Three electrons in a harmonic trap with a barrier, in one dimension

Three electrons (ħ = m = 1) move in the continuum on the whole line, in the potential v(x) = 0.5x² + 2 exp(−x²/0.25). They have the softened Coulomb repulsion w(r) = 0.5/√(r² + 0.0625). E is the lowest doublet, and E′ the lowest quartet.

Bounds, including those on v, orbital energies and Onsager's cost, are rounded outwards (lower ones down, upper ones up). Gaps come from the printed numbers.

Cutting the line at ±5 with Neumann conditions can only lower E, and v ≥ 12.500 outside. With one, two or three electrons out there, their repulsion dropped and the rest bounded as below, the energy is at least 2.961 + 12.500 = 15.461, 1.204 + 2 × 12.500 = 26.204 or 3 × 12.500 = 37.500. So a lower bound for |x| < 5 holds on the whole line, up to 15.461.

Inside the cuts, orbitals 1 to 5 have energies of at least 1.204, 1.653, 2.896, 3.666, 4.746. Dropping w gives E ≥ 2 × 1.204 + 1.653 = 4.061.

Onsager: w is positive definite, so the three electrons with countercharges 0.8, 0.6 and 0.8 at −1.25, 0 and 1.25 have energy ≥ 0, self-terms included. In place of their repulsion, v gains 0.8w(|x + 1.25|) + 0.6w(|x|) + 0.8w(|x − 1.25|), at a cost of ½(3 + 0.8² + 0.6² + 0.8²)w(0) + 0.96w(1.25) + 0.64w(2.5) ≤ 5.144. The new levels inside the cuts give E ≥ 2 × 2.662 + 3.054 − 5.144 = 3.234, worse than dropping w.

A preliminary trial state gives E ≤ 5.59. Bazley's inequality w ≥ P[P(w + c)⁻¹P]⁻¹P − c holds for any projection P and shift c > 0. If P keeps the orbital products with energy under the cutoff 5.59 + 3c, all others stay at or above 5.59, and a finite matrix gives the bound. Projected singly, the pairs in the orbitals (1,1,2), even or odd under exchange, would trade means for harmonic means:
pair | number | ⟨w⟩ | 1/⟨1/(w + 0.2)⟩ − 0.2
(1,1) even | 1 | 0.698 | 0.480
(1,2) odd | 1.5 | 0.623 − 0.330 ≈ 0.293 | 0.262
(1,2) even | 0.5 | 0.623 + 0.330 ≈ 0.953 | 0.719
First order is about 4.061 + 0.698 + 1.5 × 0.293 + 0.5 × 0.953 ≈ 5.675. The cutoff 6.19 keeps six doublets and gives 5.426. The best trial state's main configurations in the first eight orbitals have these uncertified weights.
orbitals | energy | in that matrix's lowest state | in the best trial state
(1,1,2) | 2 × 1.204 + 1.653 = 4.061 | 0.9810 | 0.9601
(1,2,3) | 1.204 + 1.653 + 2.896 = 5.753 | 0.0135 | 0.0202
(1,1,4) | 2 × 1.204 + 3.666 = 6.074 | 0.0055 | 0.0099
(2,3,3) | 1.653 + 2 × 2.896 = 7.445 | left out | 0.0027
(1,2,5) | 1.204 + 1.653 + 4.746 = 7.603 | left out | 0.0022
(1,3,4) | 1.204 + 2.896 + 3.666 = 7.766 | left out | 0.0012
(2,2,4) | 2 × 1.653 + 3.666 = 6.972 | left out | 0.0012
all others | – | under 0.0005 | 0.0025

Rayleigh–Ritz with walls at ±5 gives upper bounds, and gaps are relative to w's effect, 1.52.
c | cutoff | Neumann states | lower | upper | gap | time
0.2 | 6.19 | 6 | 5.42 | 5.62 | 13% | 40 ms
0.7 | 7.69 | 15 | 5.509 | 5.599 | 5.9% | 40 ms
1.5 | 10.09 | 42 | 5.548 | 5.586 | 2.5% | 50 ms
3 | 14.59 | 147 | 5.566 | 5.581 | 0.99% | 70 ms
7 | 26.59 | 900 | 5.5753 | 5.5777 | 0.16% | 0.58 s
So 5.5753 ≤ E ≤ 5.5777. The trial state has ⟨Σw⟩ ≈ 1.42 and largest natural occupations 1.978, 0.999, 0.017, 0.005.

The same method encloses the other state.
state | bound without w (inside the cuts) | main orbitals and weight | lower | upper | minus E
lowest quartet | 5.753 | (1,2,3), 99% | 6.73656 | 6.73679 | [1.15886, 1.16149]

Other repulsions give:
w | E | E′ − E
0.05/√(r² + 0.0625) | [4.22365, 4.22376] | [1.63170, 1.63183]
0.125/√(r² + 0.0625) | [4.45986, 4.46039] | [1.54510, 1.54569]
0.25/√(r² + 0.0625) | [4.8432, 4.8450] | [1.40760, 1.40959]
0.75/√(r² + 0.0625) | [6.2575, 6.2649] | [0.94190, 0.95027]